When does a star of 1 + 5 + 1 relativistic bosons with masses 1, 2 and 6 collapse?

In the 3D continuum, H = Σ √(pᵢ² + mᵢ²) − GΣ mᵢmⱼ/rᵢⱼ, with ħ = c = 1. The bosons are 1 of mass 1 (A), 5 of mass 2 (B) and 1 of mass 6 (C). Bound G*, the coupling beyond which H has no lower bound.

Final and intermediate bounds are rounded outwards (lower ones down, upper ones up), with each t rounded up. Gaps come from the printed bounds.

1. Sharing out the pairs. By Kato's inequality, √(p² + m²) ≥ |p| ≥ 2/(πr) about any point. Split each pair's attraction between its two ends, and call a particle's total its load. Then H ≥ 0 if G times every load is at most 2/π. In units of G, the strengths total 40 for BB, 10 for AB, 6 for AC and 60 for BC.
Split evenly, each A carries (0.5·10 + 0.5·6) = 8, B carries (40 + 0.5·10 + 0.5·60)/5 = 15 and C carries (0.5·6 + 0.5·60) = 33. So G* ≥ 2/(π·33) ≥ 0.01929.
If A takes all of AB, A takes all of AC and B takes 0.72 of BC, each A carries (10 + 6) = 16, B carries (40 + 0.72·60)/5 = 16.64 and C carries (0.28·60) = 16.8. So G* ≥ 2/(π·16.8) ≥ 0.03789.

2. A collapsing state. √(p² + m²) ≤ |p| + m, and e^(−ar) has ⟨|p|⟩ = 8a/(3π). Clouds from e^(−ar) and e^(−br) have ⟨1/r₁₂⟩ = ab(a² + 3ab + b²)/(a + b)³, which is 5a/8 at a = b. Put A in e^(−λr), B in e^(−2λr) and C in e^(−3λr). The kinetic energy is at most the rest mass plus 112λ/(3π). The attraction is Gλ times 40·5·2/8 + 10·2·(1² + 3·2 + 2²)/3³ + 6·3·(1² + 3·3 + 3²)/4³ + 60·2·3·(2² + 3·2·3 + 3²)/5³ ≥ 152.77. If that wins, ⟨H⟩ → −∞ as λ grows, so G* ≤ 112/(3π·152.77) ≤ 0.07779.

Result: 0.03789 ≤ G* ≤ 0.07779. Relative to the upper bound, 0.07779, the gaps are 75.2% (even split) and 51.3% (tuned split).

Below collapse, use √(p² + m²) ≥ t|p| + m√(1 − t²) with t ≥ πG·load/2, so that t|p| cancels each load. From above, ⟨√(p² + m²)⟩ ≤ √(⟨p²⟩ + m²). At G = 0.02, t = 0.503, 0.523, 0.528 puts the lowest energy above √(1 − 0.503²) + 10·√(1 − 0.523²) + 6·√(1 − 0.528²) ≥ 14.483. Step 2's state at λ = 0.25 puts it below √(0.25² + 1²) + 5·√(0.5² + 2²) + √(0.75² + 6²) − 0.02·0.25·152.77 ≤ 16.622, against the rest mass 17.

Second case. The bosons are 1 of mass 1 (A), 5 of mass 3 (B) and 1 of mass 10 (C).

1. Sharing out the pairs. In units of G, the strengths total 90 for BB, 15 for AB, 10 for AC and 150 for BC.
Split evenly, each A carries (0.5·15 + 0.5·10) = 12.5, B carries (90 + 0.5·15 + 0.5·150)/5 = 34.5 and C carries (0.5·10 + 0.5·150) = 80. So G* ≥ 2/(π·80) ≥ 0.00795.
If A takes all of AB, A takes all of AC and B takes 0.73 of BC, each A carries (15 + 10) = 25, B carries (90 + 0.73·150)/5 = 39.9 and C carries (0.27·150) = 40.5. So G* ≥ 2/(π·40.5) ≥ 0.01571.

2. A collapsing state. Put A in a state so wide that only its rest mass counts, B in e^(−2λr) and C in e^(−3λr). The kinetic energy is at most the rest mass plus 104λ/(3π). The attraction is Gλ times 90·5·2/8 + 150·2·3·(2² + 3·2·3 + 3²)/5³ = 335.7. If that wins, ⟨H⟩ → −∞ as λ grows, so G* ≤ 104/(3π·335.7) ≤ 0.03288.

Result: 0.01571 ≤ G* ≤ 0.03288. Relative to the upper bound, 0.03288, the gaps are 75.8% (even split) and 52.2% (tuned split).

At G = 0.01, t = 0.393, 0.627, 0.637 puts the lowest energy above √(1 − 0.393²) + 15·√(1 − 0.627²) + 10·√(1 − 0.637²) ≥ 20.313. Step 2's state at λ = 0.46 puts it below 1 + 5·√(0.92² + 3²) + √(1.38² + 10²) − 0.01·0.46·335.7 ≤ 25.241, against the rest mass 26.

Third case. The bosons are 1 of mass 2 (A), 5 of mass 3 (B) and 1 of mass 4 (C).

1. Sharing out the pairs. In units of G, the strengths total 90 for BB, 30 for AB, 8 for AC and 60 for BC.
Split evenly, each A carries (0.5·30 + 0.5·8) = 19, B carries (90 + 0.5·30 + 0.5·60)/5 = 27 and C carries (0.5·8 + 0.5·60) = 34. So G* ≥ 2/(π·34) ≥ 0.01872.
If A takes 0.63 of AB, A takes all of AC and B takes 0.55 of BC, each A carries (0.63·30 + 8) = 26.9, B carries (90 + 0.37·30 + 0.55·60)/5 = 26.82 and C carries (0.45·60) = 27. So G* ≥ 2/(π·27) ≥ 0.02357.

2. A collapsing state. Put A in e^(−3λr), B in e^(−4λr) and C in e^(−5λr). The kinetic energy is at most the rest mass plus 224λ/(3π). The attraction is Gλ times 90·5·4/8 + 30·3·4·(3² + 3·3·4 + 4²)/7³ + 8·3·5·(3² + 3·3·5 + 5²)/8³ + 60·4·5·(4² + 3·4·5 + 5²)/9³ ≥ 473.79. If that wins, ⟨H⟩ → −∞ as λ grows, so G* ≤ 224/(3π·473.79) ≤ 0.05017.

Result: 0.02357 ≤ G* ≤ 0.05017. Relative to the upper bound, 0.05017, the gaps are 62.7% (even split) and 53.0% (tuned split).

At G = 0.01, t = 0.423, 0.422, 0.425 puts the lowest energy above 2·√(1 − 0.423²) + 15·√(1 − 0.422²) + 4·√(1 − 0.425²) ≥ 19.031. Step 2's state at λ = 0.13 puts it below √(0.39² + 2²) + 5·√(0.52² + 3²) + √(0.65² + 4²) − 0.01·0.13·473.79 ≤ 20.698, against the rest mass 21.